Ranking 4 shapes of H₇⁶⁺

Shape I: Sites 1–7 are fixed at (0,1,0), (1,0,0), (1,1,0), (1,1,1), (1,1,2), (1,2,0) and (2,1,0), in units of 1.8.
Shape II: Sites 1–7 are fixed at (0,0,1), (0,1,0), (0,1,1), (1,1,1), (1,2,1), (1,2,2) and (2,2,1), in units of 1.8.
Shape III: Sites 1–7 are fixed at (0,0,1), (0,1,1), (0,2,1), (1,1,0), (1,1,1), (1,2,1) and (2,2,1), in units of 1.8.
Shape IV: Sites 1–7 are fixed at (0,0,1), (0,1,0), (0,1,1), (1,1,0), (1,2,0), (1,2,1) and (2,2,1), in units of 1.8.
Each site holds a proton. An electron in ℝ³ has H = −½Δ − Σ Zᵢ/rᵢ in atomic units, Zᵢ being the 7 charges and rᵢ its distances to them. How do I, II, III and IV rank by the ground energy E, and by E + U with the nuclear repulsion U?

Bounds are rounded outwards (lower ones down, upper ones up). Differences and the percentage come from the printed bounds.

First, each one's point group, its repulsion, and the upper bound from an atomic orbital exp(−Zᵢrᵢ) on the best site:
I (C₄v): U = 6/1.8 + 8/√6.48 + 3/3.6 + 4/√16.2 is in [8.3031, 8.3032]. Site 3 feels the potential 5/1.8 + 1/3.6 ≈ 3.06, and gives E ≤ −3.34.
II (C₂): U = 6/1.8 + 7/√6.48 + 2/√9.72 + 2/√16.2 + 3/√19.44 + 1/√25.92 is in [8.0984, 8.0985]. Site 4 feels the potential 2/1.8 + 4/2.55 ≈ 2.68, and gives E ≤ −3.06.
III (Cs): U = 7/1.8 + 6/√6.48 + 3/√9.72 + 2/3.6 + 2/√16.2 + 1/√25.92 is in [8.4570, 8.4571]. Site 5 feels the potential 3/1.8 + 3/2.55 ≈ 2.84, and gives E ≤ −3.19.
IV (Cs): U = 6/1.8 + 6/√6.48 + 4/√9.72 + 2/√16.2 + 2/√19.44 + 1/√25.92 is in [8.1202, 8.1203]. Site 4 feels the potential 2/1.8 + 2/2.55 + 2/3.12 ≈ 2.54, and gives E ≤ −2.93.

By Lieb's monotonicity theorem, E can't fall if none of the 21 distances shrinks. No matching of equal nuclei does that for any two of I, II, III and IV.

Write E = −k²/2. Relative to −½Δ + k²/2, each k/rᵢ has the eigenvalue 1/n on the nth shell of Sturmians (hydrogen orbitals with exponent k) about its site. Raising these to 1/(N+1) past shell N can only strengthen the attraction, and dropping them only weaken it, so finite matrices enclose E (Birman–Schwinger). The table has these enclosures, and how many of the 6 pairs they order.
N | I | II | III | IV | by E | by E+U | time
2 | [−4.70, −2.07] | [−4.68, −1.97] | [−4.70, −2.09] | [−4.66, −1.97] | 0 | 0 | 0.1 s
4 | [−3.65, −3.23] | [−3.50, −2.99] | [−3.63, −3.20] | [−3.47, −2.99] | 0 | 0 | 0.1 s
6 | [−3.572, −3.501] | [−3.406, −3.327] | [−3.556, −3.497] | [−3.374, −3.292] | 4 | 3 | 0.3 s
8 | [−3.561, −3.539] | [−3.393, −3.369] | [−3.546, −3.525] | [−3.361, −3.337] | 5 | 5 | 1.3 s
10 | [−3.558, −3.546] | [−3.389, −3.377] | [−3.5421, −3.5321] | [−3.357, −3.345] | 6 | 6 | 4.5 s

With the best bounds above, the differences in E are III − I in [0.003, 0.026], II − III in [0.143, 0.166] and IV − II in [0.020, 0.044]. So I < III < II < IV. The widest enclosure is 6.3% of the least difference between I and IV, 0.189. Despite a smaller U, I binds the electron better than III and II binds the electron better than IV. The differences in E + U are I − II in [0.023, 0.048], IV − I in [0.006, 0.031] and III − IV in [0.139, 0.162]. So II < I < IV < III. I beats IV although its nuclei repel more.